A wire network of nine cells at flux 1/6 per square

1 2 · ·
3 4 5 ·
6 7 7 8
9 9 · ·

Equal digits mark the unit squares of one cell, and thin wires follow the cells' outlines. With f = 1/6 flux quanta per square, bound the lowest eigenvalue λ of (−i d/ds − a)², where a is the vector potential along a wire and junctions are Kirchhoff. In a superconductor, λ sets the Little–Parks shift of Tc.

Bounds are rounded outwards (lower ones down, upper ones up). Percentages come from the printed bounds.

From the picture's lower left corner, the junctions are at A(1, 4), B(0, 3), C(1, 3), D(2, 3), E(0, 2), F(1, 2), G(2, 2), H(3, 2), I(0, 1), J(1, 1), K(2, 1), L(3, 1). A ring of length P whose flux is δ from an integer costs at least (2πδ/P)². Share out each wire's kinetic energy among rings:

cells enclosed | wires | P | flux | level | share | share×level ≥
5 | DG DH GH | 4 | 1/6 | π²/144 | 1/10 | 0.0068
8 | HL HL′ | 4 | 1/6 | π²/144 | 3/5 | 0.0411
9 | IJ IK JK | 6 | 1/3 | π²/81 | 3/10 | 0.0365
1, 2 | AB AD BC CD | 6 | 1/3 | π²/81 | 1/5 | 0.0243
5, 7 | DG DH FG FJ HL JK KL | 8 | 1/2 | π²/64 | 1/5 | 0.0308
6, 7 | EF EI FG GH HL IJ JK KL | 8 | 1/2 | π²/64 | 1/10 | 0.0154
6, 9 | EF EI FJ IK JK | 8 | 1/2 | π²/64 | 1/5 | 0.0308
7, 8 | FG FJ GH HL′ JK KL | 8 | 1/2 | π²/64 | 1/5 | 0.0308
1, 2, 3 | AB AD BE CD CF EF | 8 | 1/2 | π²/64 | 1/10 | 0.0154
1, 2, 4 | AB AD BC CF DG FG | 8 | 1/2 | π²/64 | 1/10 | 0.0154
1, 3, 6 | AB AC BE CF EI FJ IJ | 8 | 1/2 | π²/64 | 3/10 | 0.0462
2, 3, 4 | AC AD BC BE DG EF FG | 8 | 1/2 | π²/64 | 1/10 | 0.0154
2, 4, 5 | AC AD CF DH FG GH | 8 | 1/2 | π²/64 | 1/10 | 0.0154
3, 4, 5 | BC BE CD DH EF FG GH | 8 | 1/2 | π²/64 | 1/10 | 0.0154
3, 4, 6 | BC BE CD DG EI FG FJ IJ | 8 | 1/2 | π²/64 | 1/10 | 0.0154
1, 3, 4, 5, 6, 7, 9 | AB AC BE CD DH EI HL IK KL | 14 | 3/2 | π²/196 | 1/10 | 0.0050
3, 4, 5, 6, 7, 8, 9 | BC BE CD DH EI HL′ IK KL | 14 | 3/2 | π²/196 | 1/5 | 0.0100

No wire's shares may exceed 1 in all, and each wire collects share×level from every ring through it. The phase θ is for later.

wire | cells beside it | ℓ | θ = 2πf∫x dy | share used | cost per probability
AB | 1 | 2 | 0 | 4/5 | 0.0243 + 0.0154 + 0.0154 + 0.0462 + 0.0050 = 0.1063
AC | 1, 2 | 1 | −π/3 | 3/5 | 0.0462 + 0.0154 + 0.0154 + 0.0050 = 0.0820
AD | 2 | 2 | −2π/3 | 3/5 | 0.0243 + 0.0154 + 0.0154 + 0.0154 + 0.0154 = 0.0859
BC | 1, 3 | 1 | 0 | 4/5 | 0.0243 + 0.0154 + 0.0154 + 0.0154 + 0.0154 + 0.0100 = 0.0959
BE | 3 | 1 | 0 | 1 | 0.0154 + 0.0462 + 0.0154 + 0.0154 + 0.0154 + 0.0050 + 0.0100 = 0.1228
CD | 2, 4 | 1 | 0 | 4/5 | 0.0243 + 0.0154 + 0.0154 + 0.0154 + 0.0050 + 0.0100 = 0.0855
CF | 3, 4 | 1 | −π/3 | 3/5 | 0.0154 + 0.0154 + 0.0462 + 0.0154 = 0.0924
DG | 4, 5 | 1 | −2π/3 | 3/5 | 0.0068 + 0.0308 + 0.0154 + 0.0154 + 0.0154 = 0.0838
DH | 5 | 2 | −π | 4/5 | 0.0068 + 0.0308 + 0.0154 + 0.0154 + 0.0050 + 0.0100 = 0.0834
EF | 3, 6 | 1 | 0 | 3/5 | 0.0154 + 0.0308 + 0.0154 + 0.0154 + 0.0154 = 0.0924
EI | 6 | 1 | 0 | 1 | 0.0154 + 0.0308 + 0.0462 + 0.0154 + 0.0050 + 0.0100 = 0.1228
FG | 4, 7 | 1 | 0 | 1 | 0.0308 + 0.0154 + 0.0308 + 0.0154 + 0.0154 + 0.0154 + 0.0154 + 0.0154 = 0.1540
FJ | 6, 7 | 1 | −π/3 | 1 | 0.0308 + 0.0308 + 0.0308 + 0.0462 + 0.0154 = 0.1540
GH | 5, 7 | 1 | 0 | 3/5 | 0.0068 + 0.0154 + 0.0308 + 0.0154 + 0.0154 = 0.0838
HL | 7, 8 | 1 | −π | 1 | 0.0411 + 0.0308 + 0.0154 + 0.0050 = 0.0923
HL′ | 8 | 3 | −4π/3 | 1 | 0.0411 + 0.0308 + 0.0100 = 0.0819
IJ | 6, 9 | 1 | 0 | 4/5 | 0.0365 + 0.0154 + 0.0462 + 0.0154 = 0.1135
IK | 9 | 4 | 2π/3 | 4/5 | 0.0365 + 0.0308 + 0.0050 + 0.0100 = 0.0823
JK | 7, 9 | 1 | 0 | 1 | 0.0365 + 0.0308 + 0.0154 + 0.0308 + 0.0308 = 0.1443
KL | 7 | 1 | 0 | 4/5 | 0.0308 + 0.0154 + 0.0308 + 0.0050 + 0.0100 = 0.0920

The cheapest wire bounds the whole, so λ ≥ 0.0819, set by HL′. From above, London's trial state has constant modulus. If its phase winds (0, 0, 0, 0, 0, 0, 1, 0, 0) times around the cells, its loop currents 2πj obey Kirchhoff's equations, with lengths as resistances and winding − flux as the source:

4j₁ − j₂ − j₃ = −1/6
−j₁ + 4j₂ − j₄ = −1/6
−j₁ + 4j₃ − j₄ − j₆ = −1/6
−j₂ − j₃ + 4j₄ − j₅ − j₇ = −1/6
−j₄ + 4j₅ − j₇ = −1/6
−j₃ + 4j₆ − j₇ − j₉ = −1/6
−j₄ − j₅ − j₆ + 6j₇ − j₈ − j₉ = 1 − 1/3
−j₇ + 4j₈ = −1/6
−j₆ − j₇ + 6j₉ = −1/3

Thus j ≈ (−0.0879, −0.0844, −0.1005, −0.0830, −0.0461, −0.0643, 0.0654, −0.0253, −0.0554), and Σj×(right side) ≈ 0.1440. Times 4π², over the total length 28, this gives λ ≤ 0.2031. The windings (0, 0, 0, 0, 0, 0, 0, 0, 1) give the next-lowest value, 0.3009.

Solving on each wire gives an exact count. The levels below k² number Σ⌊kℓ/π⌋ plus the negative pivots of the Hermitian matrix with diagonal Σ cot kℓ and off-diagonals −Σexp(iθ)/sin kℓ.

Here every kℓ is below π, so only the pivots count.

k | pivots, A to L | count
0.4168 | 4.07, 4.98, 5.77, 4.32, 5.03, 6.07, 4.27, 3.39, 2.84, 2.96, 2.81, 0.0016 | 0
0.4169 | 4.07, 4.98, 5.77, 4.32, 5.03, 6.07, 4.27, 3.38, 2.83, 2.96, 2.81, −0.0012 | 1

The count gives 0.173722 ≤ λ ≤ 0.173806. The rings reach 47% of that upper bound, and London's exceeds it by 17%.

The three methods at this and other fields:

flux f | rings' bound, best shares | λ | London's bound | windings
1/16 | 0.0271 | 0.0470 to 0.0471 | 0.0479 | (0, 0, 0, 0, 0, 0, 0, 0, 0)
1/8 | 0.0653 | 0.137 to 0.138 | 0.169 | (0, 0, 0, 0, 0, 0, 1, 0, 0)
1/6 | 0.0871 | 0.173722 to 0.173806 | 0.204 | (0, 0, 0, 0, 0, 0, 1, 0, 0)
3/16 | 0.0918 | 0.196 to 0.197 | 0.237 | (0, 0, 0, 0, 0, 0, 1, 0, 0)
1/4 | 0.123 | 0.245 to 0.246 | 0.355 | (0, 0, 0, 0, 0, 0, 1, 0, 1)
3/8 | 0.0986 | 0.213 to 0.214 | 0.419 | (0, 1, 1, 0, 0, 0, 1, 0, 1)
1/2 | 0.108 | 0.192 to 0.193 | 0.456 | (0, 1, 1, 0, 1, 0, 1, 1, 1)